Weighted cluster bounds for the spinless t–V model on a chain with four-rings, 7-rings and five sites per cell at n = 1/2

Spinless fermions move on an infinite one-dimensional lattice with sites A, B, C, D and E in each cell. Each cell's bonds, with the far end's cell offset in brackets, are of four types:
  α: A–E, D–E, A–E(1), D–E(1)
  β: B–C
  γ: C–E
  δ: B–B(1)
Coordination numbers are 2 for A, C and D, 3 for B, and 5 for E.

  H = Σ_bonds [−t T_ij + V q_i q_j],

with T_ij = c†_i c_j + h.c. and q_i = n_i − ½. Here t = 1 and V = 2. There are n = 1/2 fermions per site, or 5/2 per cell, and e is the ground-state energy per site. How well do clusters of 2 to 14 sites bound e from below?

Bounds are rounded outwards (lower ones down, upper ones up), and a tiny safety margin can shift even round values. Unless stated otherwise, gaps and percentages come from the printed numbers.

Single bonds. First write H as a sum of two-site operators h.
  α, 4 per cell (1 = A, 2 = E): h = −T_12 + 2 q_1 q_2. With N = 0 to 2 fermions the lowest levels are 0.5, −1.5 and 0.5.
  β, 1 per cell (1 = B, 2 = C): the same h as α.
  γ, 1 per cell (1 = C, 2 = E): the same h as α.
  δ, 1 per cell (1 = B, 2 = B): the same h as α.
The minima add, so e ≥ [4 × (−1.5) − 1.5 − 1.5 − 1.5]/5 = −2.1000.

Upper bounds come from trial states. Uncorrelated sites, filled at random, have energy 0. A Hartree–Fock state in a quadrupled cell (densities that differ by up to 0.61 on equivalent sites) gives e ≤ −0.8421. Matrix-product states of bond dimension 16 and 40 give e ≤ −0.8666 and −0.8683. Large domains of trial states with densities 2/5 and 3/5 give e ≤ −0.9341. A gap is the distance from a lower bound to −0.9341, relative to the energy 0.9341 gained over the uncorrelated sites.

Anderson's clusters. Averaging a ground state over the lattice's symmetries keeps its energy and gives equivalent terms equal means. The equivalent sites are A ~ D. So if a cluster operator h has the same total coefficient, for each type of term, as one cell of H − μ Σ q_i, then 5e = ⟨h⟩, which is at least the lowest level λ of h over all sectors of particle number. Each bound has its own best μ, and a cluster's means refer to a mixture of the lowest states of h with the right density. Several clusters (I, II, …) may share h, and then their λ add. In equal sharing, each of them counts once for every symmetric copy that it has per cell. The table gives the lower bound on e when each total is shared equally, and when the shares are optimized. Sites are named by position, so B1 is site B of cell 1.
row | sites | shape | bonds | largest sector | equal weights | optimized | gap | seconds
(a) | B0 C0 E0; A0 D0 E0; B0 C0 B1 | path; path; path | 1β 1γ; 2α; 1β 1δ | 3 | −1.4528 | −1.4465 | 55% | <0.1
(b) | B0 C0 E0; A0 E0 E1; B0 C0 B1 | path; path; path | 1β 1γ; 2α; 1β 1δ | 3 | −1.4528 | −1.4465 | 55% | 0.1
(c) | A0 B0 C0 E0; B0 C0 E0 B1 | path; path | 1α 1β 1γ; 1β 1γ 1δ | 6 | −1.8147 | −1.6212 | 74% | <0.1
(d) | B0 C0 E0 B1; A0 D0 E0 E1 | path; 4-ring | 1β 1γ 1δ; 4α | 6 | −1.2937 | −1.2937 | 38% | <0.1
(e) | A0 B0 C0 E0 B1 | path | 1α 1β 1γ 1δ | 10 | −1.6183 | −1.6183 | 73% | <0.1
(f) | A0 B0 C0 D0 E0 B1 | tree | 2α 1β 1γ 1δ | 20 | −1.2505 | −1.2505 | 34% | <0.1
(g) | A0 B0 B1 C1 E1 B2 | tree | 1α 1β 1γ 2δ | 20 | −1.5736 | −1.5736 | 68% | <0.1
(h) | A0 B0 C0 D0 E0 B1 E1 | 4-ring, three dangling sites | 4α 1β 1γ 1δ | 35 | −1.1722 | −1.1488 | 23% | 0.1
(i) | A0 B0 E0 B1 C1 E1 B2 | tree | 2α 1β 1γ 2δ | 35 | −1.2991 | −1.2827 | 37% | 0.1
(j) | A0 B0 C0 D0 E0 B1 C1 E1 | 4-ring, two 7-rings | 4α 2β 2γ 1δ | 70 | −1.0883 | −1.0883 | 17% | <0.1
(k) | A0 B0 C0 E0 B1 C1 E1 B2 | 7-ring, one dangling site | 2α 2β 2γ 2δ | 70 | −1.2708 | −1.2307 | 32% | 0.2
(l) | A0 B0 C0 D0 E0 A1 B1 C1 E1 | 4-ring, two 7-rings, one dangling site | 5α 2β 2γ 1δ | 126 | −1.0798 | −1.0559 | 13% | 0.3
(m) | B0 A1 B1 C1 E1 B2 C2 E2 B3 | 7-ring, two dangling sites | 2α 2β 2γ 3δ | 126 | −1.2518 | −1.2287 | 32% | 0.2
(n) | A0 B0 C0 D0 E0 A1 B1 C1 D1 E1 | 4-ring, two 7-rings, two dangling sites | 6α 2β 2γ 1δ | 252 | −1.0494 | −1.0178 | 9.0% | 0.5
(o) | A0 B0 D0 E0 A1 B1 C1 D1 E1 E2 | two 4-rings, three dangling sites | 8α 1β 1γ 1δ | 252 | −1.1446 | −1.0551 | 13% | 0.3
(p) | A0 B0 C0 D0 E0 A1 B1 C1 D1 E1 B2 E2 | two 4-rings, two 7-rings, one dangling site | 8α 2β 2γ 2δ | 924 | −1.0507 | −0.9708 | 3.9% | 2
(q) | A0 B0 C0 D0 E0 A1 B1 C1 D1 E1 A2 B2 C2 E2 | two 4-rings, four 7-rings, one dangling site | 9α 3β 3γ 2δ | 3432 | −1.0084 | −0.9592 | 2.7% | 6
(r) | A0 D0 E0 A1 B1 C1 D1 E1 A2 B2 C2 D2 E2 E3 | three 4-rings, two 7-rings | 12α 2β 2γ 1δ | 3432 | −1.0630 | −1.0021 | 7.3% | 3
With equal weights (c), (e), (g), (i), (k), (m), (o), (p) and (r) each lose to some smaller cluster. Optimized, (p) with 12 sites beats every equal-weight row.

Number the sites as listed, from 1. Row (a) has bonds β 12, γ 23 in I, α 13 23 in II and β 12, δ 13 in III. Its optimized weights, at μ = 0, round to
  h on I = −0.5 T_12 − T_23 + q_1 q_2 + 2 q_2 q_3.
  h on II = −4(T_13 + T_23)/2 + 8(q_1 q_3 + q_2 q_3)/2.
  h on III = −0.5 T_12 − T_13 + q_1 q_2 + 2 q_1 q_3.
With 0, 1, 2, … fermions the lowest levels are about 0.75, −1.616, −1.616, 0.75 on I; 2.00, −4.000, −4.000, 2.00 on II; 0.75, −1.616, −1.616, 0.75 on III. The proved minima give e ≥ [−1.6161 − 4.0001 − 1.6161]/5 ≥ −1.4465.

Row (h) has bonds α 15 17 45 47, β 23, γ 35, δ 26. In its certificate, at μ = 0, h is the sum over rows of the coefficient times the average of the operators.
operators | equal share | mean at equal shares (uncertified) | optimized coefficient, rounded
T_ij on α bonds, total −4:
  T_15, T_45 | 1/2 | 0.32 | −2.39
  T_17, T_47 | 1/2 | 0.53 | −1.61
q_i q_j on α bonds, total 8:
  q_1 q_5, q_4 q_5 | 1/2 | −0.14 | 7.95
  q_1 q_7, q_4 q_7 | 1/2 | −0.18 | 0.05
The terms that leave no choice add −T_23 − T_35 − T_26 + 2 q_2 q_3 + 2 q_3 q_5 + 2 q_2 q_6.
The levels are about 3.50, −2.50, −5.34, −5.744, −5.744, −5.34, −2.50, 3.50. The proved minimum gives e ≥ −5.7437/5 ≥ −1.1488. Equal weights let ⟨T_17⟩ exceed ⟨T_15⟩ by 0.21, and the optimum brings both to about 0.44.

Reweighting (h) gains 0.0234, or 10% of its gap at equal weights. By the unrounded bounds of separate runs, reweighting only q_i q_j gives 76% of that gain, only T_ij gives 45% and only q_i gives under 1%. Reweighting all but q_i q_j gives 45%, all but T_ij gives 76% and all but q_i gives over 99%.

The gap 0.2147 of (h) splits among the terms of H by the difference of their uncertified means:
term | coefficient per site | mean in the bound | in the best trial state | part of the gap
T_ij on α bonds | −0.8 | 0.440 | 0.332 | 0.086
T_ij on β bonds | −0.2 | 0.481 | 0.818 | −0.067
T_ij on γ bonds | −0.2 | 0.411 | 0.216 | 0.039
T_ij on δ bonds | −0.2 | 0.792 | 0.290 | 0.100
q_i q_j on α bonds | 1.6 | −0.165 | −0.172 | −0.011
q_i q_j on β bonds | 0.4 | −0.130 | −0.205 | −0.030
q_i q_j on γ bonds | 0.4 | −0.156 | −0.050 | 0.042
q_i q_j on δ bonds | 0.4 | −0.206 | −0.067 | 0.056

Result: −0.9592 ≤ e ≤ −0.9341, a gap of 2.7%. The lower bound comes from row (q), by a separate certificate that is not shown. The best single-domain mean-field energy found, −0.8421, is too high by 0.0920 to 0.1171.